45 particles with the Coulomb repulsion 1/r in a periodic 2D cell

45 identical classical particles lie in a periodic cell of area 45, which is a 60° rhombus. They and their images interact by v(r) = 1/r, in a uniform neutralizing background. Enclose e₀, the least value of the energy per particle e.

Bounds, including those on the frustration, are rounded outwards (lower ones down, upper ones up) after allowing for numerical error, which can move even a round value. Gaps come from the printed bounds.

The edges are 7.208, 7.208, and the wave exp(2πik·x) with indices (n₁ n₂) has k² = q/38.971, where q = n₁² + n₂² − n₁n₂. Take Ewald's split v = s + w with s = erfc(√π r)/r, and let a hat denote the Fourier transform. Then e = b + ½ Σ s(r) + ½ Σ m ŵ(k). The first sum is over a particle's partners and images, averaged over particles, and the second over k ≠ 0, with m = |Σ exp(2πik·x)|²/2025. The constant is b = [−ŝ(0) − w(0)]/2 = −2. Both sums are nonnegative, so e₀ ≥ −2.0001.

A Bravais lattice fits if its reciprocal basis has integer indices with determinant ±45. The best found are:
basis | q | first three r (partners) | ½ Σ s | ½ Σ m ŵ | e, at most
(7 4) (1 7) | 37, 43 | 0.974 (2), 1.05 (2), 1.271 (2) | 0.02421 | 0.02421 | −1.95158
(2 −5) (7 5) | 39, 39 | 1 (4), 1.387 (2), 1.442 (2) | 0.02488 | 0.02488 | −1.95024
(1 6) (8 3) | 31, 49 | 0.892 (2), 1.121 (2), 1.424 (2) | 0.03333 | 0.03333 | −1.9333
(3 6) (9 3) | 27, 63 | 0.832 (2), 1.271 (4), 1.665 (2) | 0.0467 | 0.0467 | −1.9066
The best of 304 numerical descents is lower by 0.00458. A particle's nearest partners average 0.49 at 0.95–0.97, 0.53 at 0.99–1.01, 1.42 at 1.03–1.06, 2.58 at 1.07–1.11, 0.18 at 1.15–1.16 and 0.18 at 1.17, and its verified energy gives e₀ ≤ −1.95616.

Following Delsarte and Yudin, move a function g(x) = Σ g_k cos(2πk·x)/45 from the first sum to the second. Both stay nonnegative if g lies below s summed over images and g_k ≥ −ŵ(k), and the bound rises by [g₀ − g(0)]/2. Linear programs find g, and Taylor bounds on boxes prove the inequality. Gaps are relative to the 0.0438 between b and the upper bound. Unused waves have g_k = 0, so their ½ Σ m ŵ is dropped, which is listed for the best trial on the same scale. The relaxed (dual) optimum can give an unused wave an impossible m ≤ −0.002, and the first with k² < 5.5 is named.
q up to | waves | lower bound | gap | dropped | violated | seconds
13 | 54 | −1.9942 | 87% | 50% | m(4 4) = −0.36 | 0.1
25 | 90 | −1.9847 | 65% | 49% | m(6 3) = −0.16 | 0.2
43 | 162 | −1.9769 | 47% | 5.7% | m(8 7) = −0.13 | 0.3
84 | 312 | −1.96052 | 10% | under 0.1% | m(10 9) = −0.067 | 0.3
129 | 474 | −1.96008 | 8.9% | under 0.1% | m(12 11) = −0.0077 | 0.6
196 | 720 | −1.96003 | 8.8% | under 0.1% | m(16 11) = −0.059 | 1.0
So −1.96003 ≤ e₀ ≤ −1.95616.

Some waves of the best certificate, with m averaged over those related by symmetry (uncertified; 0 means zero within the solvers' tolerance):
indices | number | q | k | ŵ | ŵ + g_k | m, relaxed | m, trial
(1 1) | 6 | 1 | 0.160 | 4.30 | 4.34 | 0 | 4×10⁻⁶
(2 1) | 6 | 3 | 0.277 | 1.75 | 1.78 | 0 | 3×10⁻⁶
(2 2) | 6 | 4 | 0.320 | 1.32 | 1.34 | 0 | 2×10⁻⁵
(5 4) | 12 | 21 | 0.734 | 0.0896 | 0.0676 | 0 | 0.00055
(5 5) | 6 | 25 | 0.801 | 0.0558 | 0.0348 | 0 | 0.0002
(6 3) | 6 | 27 | 0.832 | 0.0444 | 0.0235 | 0 | 0.0001
(6 4) | 12 | 28 | 0.848 | 0.0397 | 0.0196 | 0 | 6×10⁻⁵
(6 5) | 12 | 31 | 0.892 | 0.0285 | 0.0110 | 0 | 0.0073
(6 6) | 6 | 36 | 0.961 | 0.0166 | 0.0030 | 0 | 0.0016
(7 4) | 12 | 37 | 0.974 | 0.0150 | 0.0017 | 0 | 0.0079
(7 5) | 12 | 39 | 1.000 | 0.0122 | 0.00073 | 0 | 0.033
(7 6) | 12 | 43 | 1.050 | 0.00806 | 0 | 0.30 | 0.30
(8 4) | 6 | 48 | 1.110 | 0.00487 | 0 | 0.13 | 0.00051
(7 7) | 6 | 49 | 1.121 | 0.00441 | 0 | 0.26 | 0.051
(8 5) | 12 | 49 | 1.121 | 0.00441 | 0 | 0.0083 | 0.0025
(8 6) | 12 | 52 | 1.155 | 0.00328 | 0.00036 | 0 | 0.058
(8 7) | 12 | 57 | 1.209 | 0.00201 | 0.00075 | 0 | 0.037
(9 5) | 12 | 61 | 1.251 | 0.00137 | 0.0019 | 0 | 4×10⁻⁶
(9 6) | 12 | 63 | 1.271 | 0.00113 | 0.0020 | 0 | 0.0022
(8 8) | 6 | 64 | 1.281 | 0.00103 | 0.0013 | 0 | 0.035
Over all waves, and from unrounded values, the trial's ½ Σ (ŵ + g_k) m is 55% of the gap, with 12% from (6 5), and its pairs' s − g is the rest.

The infinite triangular crystal has e = −1.960516. This cell provably frustrates it, by between 0.00048 and 0.0044 per particle.